A donor in an anisotropic sheet and a parabolic channel

The masses along x and y are 1 and 5. In effective atomic units H = ½p_x² + 0.1p_y² + 0.9y² − 1/r. Enclose E, the lowest level with odd parity under x → −x and even parity under y → −y, in the 2D continuum.

Bounds are rounded outwards (lower ones down, upper ones up), and each ε up to which W ≥ 0 is proved is rounded down. Gaps and percentages come from the printed numbers.

Without the attraction the spectrum starts at E₀ = 0.3, the zero-point energy of the well.

Lowering every inverse mass to 0.2 and dropping the harmonic term leaves a Coulomb level with n = 3/2, so E ≥ −1/(2·0.2·1.5²) ≥ −1.1112. The kinetic energy contains 0.1(p_x² + p_y²) and 0.4p_x². Each can take part of the charge, as a Coulomb problem in 2 and 1 dimensions with n ≥ 3/2 and 1. Shares in the ratio 0.45 : 0.8 give E ≥ −1/2.5 ≥ −0.4000. From above, the trial function r e^(−λr) with n, abs(m) = 3/2, 1 has ⟨H⟩ = 0.4λ² − (2/3)λ + 1.125/λ², and λ = 1.6 gives E ≤ 0.3968.

To prove E ≥ ε, show that H − ε has no negative eigenvalue. For a share t of the kinetic energy, write H − ε = [t(p² + λ²)/2 − 1/r] + W. The bracket is diagonal in the Sturmians, which are Coulomb functions with the common exponent λ and ⟨1/r⟩ = 1. Its entries are tλn − 1, with n = radial nodes + |m| + ½, so only the first few are negative. W is a sum of squares ‖Xψ‖². Projecting each Xψ on a few Sturmians can only lower it, and leaves a finite matrix (Bazley–Fox).

Take t = 0.2, λ = 1.7 and ε = −0.2891, so that W = 0.4p_x² + 0.9y² + 0.0001. Drop the last term, which is positive. Let c₁ to c₈ be ψ's coefficients on (n, abs(m)) = (3/2, 1), (5/2, 1), (7/2, 1), (7/2, 3), (9/2, 1), (9/2, 3), (11/2, 1), (11/2, 3). The bracket is nonnegative on all others, and on these it gives
  −0.49c₁² − 0.15c₂² + 0.19c₃² + 0.19c₄² + 0.53c₅² + 0.53c₆² + 0.87c₇² + 0.87c₈².
Projected on n ≤ 7/2, the term in p_x² adds
  0.7480(c₁ + (10√3/33)c₂ − (7√6/132)c₃ − (7√10/44)c₄ − (√10/44)c₅ − (√70/44)c₆)²
  + 0.9273(c₂ + (3√2/8)c₃ + (√30/120)c₄ − (√30/40)c₅ − (√210/40)c₆)²
  + 0.9563(c₃ + (√15/45)c₄ + (√15/5)c₅ + (√105/45)c₆)²
  + 0.3967(c₄ + (√7/7)c₆)²
  + 0.3400(c₅)²
  + 0.3400(c₆)².
The term in y² adds
  0.3435(c₁ − √3 c₂ + (√6/2)c₃ − (7√10/10)c₄ − (√10/10)c₅ + (√70/10)c₆)²
  + 0.6870(c₂ − (3√2/2)c₃ + (7√30/30)c₄ + (3√30/10)c₅ − (√210/6)c₆ − (√5/5)c₇ + (√210/15)c₈)².
The sum has the diagonal 0.602, 2.70, 5.03, 3.59, 3.35, 5.37, 1.01, 1.51. Eliminating c₈ down to c₁ gives the pivots 1.51, 0.949, 3.48, 1.99, 2.26, 1.80, 1.05, 0.012. With no negative pivots, E ≥ −0.2891.

Now every square is projected on n ≤ N + 1 and abs(m) ≤ max abs(m) + 1. The upper bound is Rayleigh–Ritz's on n ≤ N, with its own λ, and both are checked in interval arithmetic.
N | max abs(m) | functions | λ | t | lower | upper | gap/binding | seconds, given λ
3/2 | 1 | 1 | 2.5 | 0.11 | −0.26 | 0.40 | 1.6 | 0.04
5/2 | 2 | 2 | 3 | 0.086 | −0.23 | 0.35 | 1.4 | 0.05
7/2 | 3 | 4 | 2.5 | 0.1 | −0.165 | 0.04 | 0.50 | 0.06
11/2 | 5 | 9 | 2.5 | 0.092 | −0.130 | −0.054 | 0.19 | 0.07
15/2 | 7 | 16 | 3 | 0.069 | −0.1155 | −0.083 | 0.080 | 0.07
21/2 | 10 | 30 | 3 | 0.068 | −0.1097 | −0.0973 | 0.030 | 0.05
29/2 | 14 | 56 | 3 | 0.067 | −0.10716 | −0.1047 | 0.0061 | 0.08
41/2 | 18 | 108 | 4 | 0.042 | −0.106671 | −0.10619 | 0.0012 | 0.08
57/2 | 22 | 198 | 5 | 0.029 | −0.106605 | −0.106501 | 2.6e-4 | 0.1
81/2 | 28 | 378 | 6 | 0.02 | −0.1065925 | −0.106580 | 3.1e-5 | 0.3
111/2 | 36 | 684 | 8 | 0.012 | −0.10659124 | −0.10659048 | 1.9e-6 | 1
The binding energy obeys 0.40659048 ≤ E₀ − E ≤ 0.40659124, and relative gaps use its lower end. The earlier lower bounds fall short of the best upper one by 247% (heaviest mass), 72% (split charge) and 45% (the worked projection).

At N = 57/2 and ε = −0.106605, W = 0.4855p_x² + 0.0855|p_y − 3iy|² + 0.1305y² + 0.000605. Without the term in p_x², the bound is −4.2; without |p_y − 3iy|², the bound is −0.122; without y², the bound is −0.127.

Keeping only the lowest angular momenta, at N = 57/2 and the same λ, with t searched afresh:
max abs(m) | its weight in ψ at N = 111/2 (uncertified) | lower | upper
1 | 0.6978 | −0.22 | 0.34
3 | 0.2071 | −0.130 | 0.04
5 | 0.0633 | −0.1165 | −0.054
7 | 0.0206 | −0.1107 | −0.085
9 | 0.0071 | −0.1083 | −0.0973

At N = 57/2 and λ = 5, a small t leaves more Sturmians with tλn < 1, and a large t makes W ≥ 0 fail sooner:
t | 1/(tλ) | W ≥ 0 is proved up to ε = | lower
0.003 | 66.7 | 0.2580 | none found
0.007 | 28.6 | 0.2020 | none found
0.02 | 10.0 | 0.0200 | −0.106603
0.029 | 6.90 | −0.1060 | −0.106605
0.058 | 3.45 | −0.5120 | −0.513

The best Ritz function's moments (uncertified), with the first trial's in brackets, are ⟨1/r⟩ ≈ 0.742 (1.07), ⟨x²⟩ ≈ 4.23 (1.46), ⟨y²⟩ ≈ 0.147 (0.488), ⟨p_x²⟩ ≈ 0.661 (1.92) and ⟨p_y²⟩ ≈ 1.72 (0.640).

Other levels, bounded the same way:
sector | level | lower | upper | level − E ≥ | ≤
even in x, even in y | 1 | −4.1852 | −4.1800 | −4.0787 | −4.0734

Varying the coefficient of y²:
coefficient of y² | E₀ | binding at least | at most
0.144 | 0.12 | 0.37351 | 0.37353
0.576 | 0.24 | 0.39854 | 0.39855
0.9 | 0.3 | 0.40659 | 0.40660
2.304 | 0.48 | 0.42278 | 0.42291